Boundary terms in a cluster bound for the Hubbard model on a two-dimensional net with triangles, four-rings and three sites per cell at n = 1/2

Spin-½ electrons move on an infinite two-dimensional lattice with sites A, B and C in each cell. Each cell's bonds, with the far end's cell offset in brackets, are of five types:
  α: A–B
  β: A–C, B–C(0,1)
  γ: A–B(1,0)
  δ: A–A(1,1), B–B(1,1)
  ζ: B–A(1,1)
Coordination numbers are 6 for A and B, and 2 for C.

  H = −Σ_bonds t T_ij + Σ_sites U d_i,

with T_ij = Σ_σ (c†_iσ c_jσ + h.c.), n_i = n_i↑ + n_i↓ and d_i = n_i↑ n_i↓. Here t = 1 and U = 16. There are n = 1/2 electrons per site, or 3/2 per cell, and e is the ground-state energy per site.

Take the cluster A00 B00 B10 A11 C11, with sites numbered 1 to 5 in that order. Sites are named by position, so B10 is site B of cell (1,0). Which equalities between the means of equivalent operators raise its lower bound on e most, starting from equal weights?

Bounds are rounded outwards (lower ones down, upper ones up). Gaps and percentages come from the printed numbers.

Averaging a ground state over the lattice's symmetries keeps its energy and gives equivalent terms equal means. The equivalent sites are A ~ B. So if a cluster operator h has the same total coefficient, for each type of term, as one cell of H − μ Σ n_i, then 3e − 1.5μ = ⟨h⟩, which is at least the lowest level λ of h over all sectors of particle number and Sᶻ. Each bound has its own best μ, and a cluster's means refer to a mixture of the lowest states of h with the right density. The cluster has the bonds α 12, β 35 45, γ 13, δ 14, ζ 24. Equal weights give
  h = −(T_12 + T_13 + T_24 + T_35 + T_45) − 2 T_14 + 8(d_1 + d_2 + d_3 + d_4) + 16 d_5 − μ[0.5(n_1 + n_2 + n_3 + n_4) + n_5],
and e ≥ −1.7375 at μ ≈ −0.29. The largest sector has 100 states. Some of the means that should agree are (uncertified)
  d_1 0.033, d_2 0.011, d_3 0.005, d_4 0.033;
  T_35 0.787, T_45 0.517;
  n_1 0.618, n_2 0.511, n_3 0.464, n_4 0.617.

Upper bounds come from trial states. Uncorrelated sites, filled at random so as to minimize just the on-site terms, have energy 0. A Hartree–Fock state (local spins up to 0.30, a net spin of 0.25 per site) gives e ≤ −0.8539. Separate strips holding 17/21 of the bonds, in matrix-product states of bond dimension 120, give e ≤ −0.9631. A gap is the distance from a lower bound to −0.9631, relative to the energy 0.9631 gained over the uncorrelated sites.

If operators F and G are equivalent in the lattice, a multiple of F − G may be added to h, and the best one forces ⟨F⟩ = ⟨G⟩. We write S_i for the spin at i, X_ij = Σ_σ (c†_iσ c_jσ + h.c.) n_i,−σ, Y_ij = Σ_σ (c†_iσ c_jσ + h.c.)(n_i,−σ − n_j,−σ)² and S_ij = ½ c†_i σ c_j + h.c. (σ being the Pauli matrices). For the five types of operator whose means disagree most, among simple ones on up to three orbitals, imposing just the most violated relation gives
  T_35 − T_45, with mean 0.270: e ≥ −1.7181;
  n_4 T_35 − n_3 T_45, with mean 0.266: e ≥ −1.7126;
  n_1 − n_3, with mean 0.154: e ≥ −1.7286;
  n_4 n_5 − n_3 n_5, with mean 0.137: e ≥ −1.7159;
  X_42 − X_24, with mean 0.084: e ≥ −1.7291.
Each step below makes such trials and keeps the best, reoptimizing all coefficients. An arrow is a translation, and ~ another symmetry.
step | F | G | their sites | ⟨F⟩, ⟨G⟩ before | both after | lower bound | its rise as a share of the starting gap
1 | n_4 T_35 | n_3 T_45 | A11 B10 C11 ~ B10 A11 C11 | 0.445, 0.179 | 0.362 | −1.7126 | 3.2%
2 | X_42 | X_24 | A11 B00 ~ B00 A11 | 0.208, 0.123 | 0.166 | −1.7037 | 1.1%
3 | S_4·S_35 | S_3·S_45 | A11 B10 C11 ~ B10 A11 C11 | −0.083, −0.145 | −0.101 | −1.6978 | 0.8%
4 | Y_45 | Y_35 | A11 C11 ~ B10 C11 | 0.143, 0.083 | 0.116 | −1.6906 | 0.9%
5 | T_35 | T_45 | B10 C11 ~ A11 C11 | 0.726, 0.636 | 0.694 | −1.6845 | 0.8%
6 | d_1 | d_3 | A00 ~ B10 | 0.028, 0.012 | 0.017 | −1.6758 | 1.1%
7 | X_31 | X_13 | B10 A00 ~ A00 B10 | 0.113, 0.078 | 0.095 | −1.6707 | 0.7%
8 | d_4 T_35 | d_3 T_45 | A11 B10 C11 ~ B10 A11 C11 | 0.008, 0.003 | 0.006 | −1.6693 | 0.2%
9 | d_4 | d_2 | A11 ~ B00 | 0.020, 0.015 | 0.018 | −1.6638 | 0.7%

At step 6 the largest mismatch, 0.037 between n_1 and n_2, would have gained 0.0007, against 0.0087 for the one kept. Steps 1, 2, 3, 4, 7 and 8 bring in operators that h did not contain. Rounded to three decimals, the final certificate, at μ = 0.249, adds to h
  0.198(n_4 T_35 − n_3 T_45) − 0.741(X_42 − X_24) + 0.695(S_4·S_35 − S_3·S_45) + 0.313(Y_45 − Y_35) + 0.339(T_35 − T_45) + 5.119(d_1 − d_3) + 0.766(X_31 − X_13) + 2.066(d_4 T_35 − d_3 T_45) + 6.164(d_4 − d_2).
With 0, 1, 2, … electrons the lowest levels are about 0.00, −3.32, −5.365, −5.365, −5.364, −4.26, −2.42, 0.39, 12.25, 27.35, 46.51. The proved minimum gives e ≥ [−5.3652 + 0.249 × 1.5]/3 = −1.6639. A separate certificate, not shown, has less rounded coefficients, and its own minimum over all particle numbers gives −1.6638.

Optimizing the weights of H's terms imposes 7 relations and gives −1.6724. Whole families, with P_ij = c†_i↑ c†_i↓ c_j↓ c_j↑ + h.c. and R_kij = c†_k↑ c†_k↓ (c_i↓ c_j↑ + c_j↓ c_i↑) + h.c., add to that:
family | more relations | lower bound | share of that gap closed
+ X_ij | 6 | −1.6621 | 1.5%
+ n_i d_j | 6 | −1.6675 | 0.7%
+ S_k·S_ij | 1 | −1.6704 | 0.3%
+ Y_ij | 1 | −1.6711 | 0.2%
+ S_i·S_j | 1 | −1.6712 | 0.2%
+ R_kij | 1 | −1.6713 | 0.2%
+ d_k T_ij | 1 | −1.6714 | 0.1%
+ n_k T_ij | 1 | −1.6715 | 0.1%
+ n_i n_j | 1 | −1.6717 | 0.1%
+ the families on up to two orbitals together | 17 | −1.6595 | 1.8%
+ the families on up to three orbitals together | 23 | −1.6593 | 1.8%
The first eight families' largest mismatches at the optimized weights are X_34 0.119 against X_43 0.088; n_3 d_1 0.006 against n_1 d_3 0.003; S_4·S_35 −0.099 against S_3·S_45 −0.136; Y_35 0.155 against Y_45 0.130; S_4·S_5 −0.052 against S_3·S_5 −0.076; R_345 0.070 against R_435 0.052; d_4 T_35 0.007 against d_3 T_45 0.003; n_3 T_45 0.353 against n_4 T_35 0.338.
The families n_k S_i·S_j, P_ij, d_i d_j and d_k S_i·S_j, with four relations in all, gain next to nothing alone and have no row. The last row took 0.5 s from a warm start, and the nine chosen relations reach 94% of its gain over their starting point.

The gap 0.6962 of the best bound splits among the terms of H by the difference of their uncertified means:
term | coefficient per site | mean in the bound | in the best trial state | part of the gap
d_i on A and B | 32/3 | 0.0174 | 0.0066 | −0.115
d_i on C | 16/3 | 0.0018 | 0.0013 | −0.003
T_ij on α bonds | −1/3 | 0.8095 | 0.5810 | 0.076
T_ij on β bonds | −2/3 | 0.7119 | 0.5887 | 0.082
T_ij on γ bonds | −1/3 | 0.5717 | 0.2387 | 0.111
T_ij on δ bonds | −2/3 | 0.9644 | 0.3531 | 0.408
T_ij on ζ bonds | −1/3 | 0.8286 | 0.4189 | 0.137

Result: −1.6593 ≤ e ≤ −0.9631, a gap of 72%. The lower bound comes from adding the families on up to three orbitals together, by a separate certificate that is not shown. The best mean-field energy found, −0.8539, is too high by 0.1092 to 0.8054.